A ring of 20 squares around 1/10 of a flux quantum

· · A B C D E ·
· · F G ○ ○ H ·
· · I ○ ○ J K L
M N O P Q R S ·
· · · · · T · ·

A flux f = 1/10 threads the hole ○, and the lettered unit squares are field-free, with Neumann walls. Bound the lowest eigenvalue λ₁ of the continuum magnetic Laplacian.

Bounds, including those on the difference between two levels, are rounded outwards (lower ones down, upper ones up). Gaps and that difference come from the printed bounds.

For an upper bound, let ψ have constant modulus, and let its phase change only across the strips from the hole to the outside: C, D, H, I, P and Q of length 1; BG and FG of length 2; JKL and JRT of length 3. They cross at right angles in G and J, and add like resistors, to Σ1/length = 23/3, so λ₁ ≤ (π/5)²/(20×23/3) ≤ 0.00258.

From below, split ψ into its means on the squares and a remainder, which costs at least π². That gives 1/λ₁ ≤ 1/a + 1/π², where a is the lowest level of the squares' graph Laplacian, with the phase π/5 on OP. Less 0.00164, that matrix has these Gaussian pivots:

square | neighbours | diagonal | pivot
A | B F | 1.99836 | 1.998
B | A C G | 2.99836 | 2.498
C | B D | 1.99836 | 1.598
D | C E | 1.99836 | 1.373
E | D H | 1.99836 | 1.270
F | A G I | 2.99836 | 2.355
G | B F | 1.99836 | 0.723
H | E K | 1.99836 | 1.162
I | F O | 1.99836 | 1.136
J | K R | 1.99836 | 1.998
K | H J L S | 3.99836 | 2.619
L | K | 0.99836 | 0.617
M | N | 0.99836 | 0.998
N | M O | 1.99836 | 0.997
O | I N P | 2.99836 | 1.105
P | O Q | 1.99836 | 1.093
Q | P R | 1.99836 | 1.084
R | J Q S T | 3.99836 | 2.368
S | K R | 1.99836 | 0.578
T | R | 0.99836 | 4.9×10⁻⁵

All 20 are positive, so a > 0.00164 and λ₁ ≥ 0.00163. On Crouzeix–Raviart triangles of diameter h:

h | edges | Liu's bound | linear Ritz | gap/Ritz | time
1 | 138 | 0.00179 | 0.00223 | 20% | 30 ms
1/2 | 516 | 0.00189 | 0.00207 | 8.7% | 50 ms
1/4 | 1992 | 0.001945 | 0.002013 | 3.4% | 0.1 s
1/8 | 7824 | 0.001964 | 0.001992 | 1.4% | 0.5 s

Given Liu's bound on a higher level, Lehmann–Goerisch with quartic elements encloses two.

f | graph bound | given | λ₁ | λ₂ | strips' bound
1/12 | 0.00113 | λ₃ ≥ 0.218 | 0.001373 to 0.001374 | 0.1367 to 0.1368 | π²/5520 ≤ 0.00179
1/10 | 0.00163 | λ₃ ≥ 0.22 | 0.001977 to 0.001978 | 0.1340 to 0.1341 | 3π²/11500 ≤ 0.00258
1/6 | 0.00453 | λ₃ ≥ 0.231 | 0.005477 to 0.005478 | 0.1208 to 0.1209 | π²/1380 ≤ 0.00716
1/4 | 0.0100 | λ₃ ≥ 0.245 | 0.01225 to 0.01226 | 0.1021 to 0.1022 | 3π²/1840 ≤ 0.0161
1/3 | 0.0178 | λ₃ ≥ 0.257 | 0.02156 to 0.02157 | 0.08321 to 0.08323 | π²/345 ≤ 0.0287
5/12 | 0.0273 | λ₃ ≥ 0.265 | 0.03307 to 0.03308 | 0.06566 to 0.06567 | 5π²/1104 ≤ 0.0447
1/2 | 0.0352 | λ₃ ≥ 0.267 | 0.04282 to 0.04283 | 0.05385 to 0.05386 | 3π²/460 ≤ 0.0644

At f = 1/2 they avoid crossing by 0.0110 to 0.0111, and the lower quartic state has these probabilities, in percent and uncertified:

  ·   · 2.0 1.2 0.2 0.4 1.5   ·
  ·   · 2.9 2.0   ○   ○ 3.5   ·
  ·   · 5.0   ○   ○ 6.9 6.1 6.2
8.6 7.9 7.1 7.5 7.9 7.7 7.2   ·
  ·   ·   ·   ·   · 8.2   ·   ·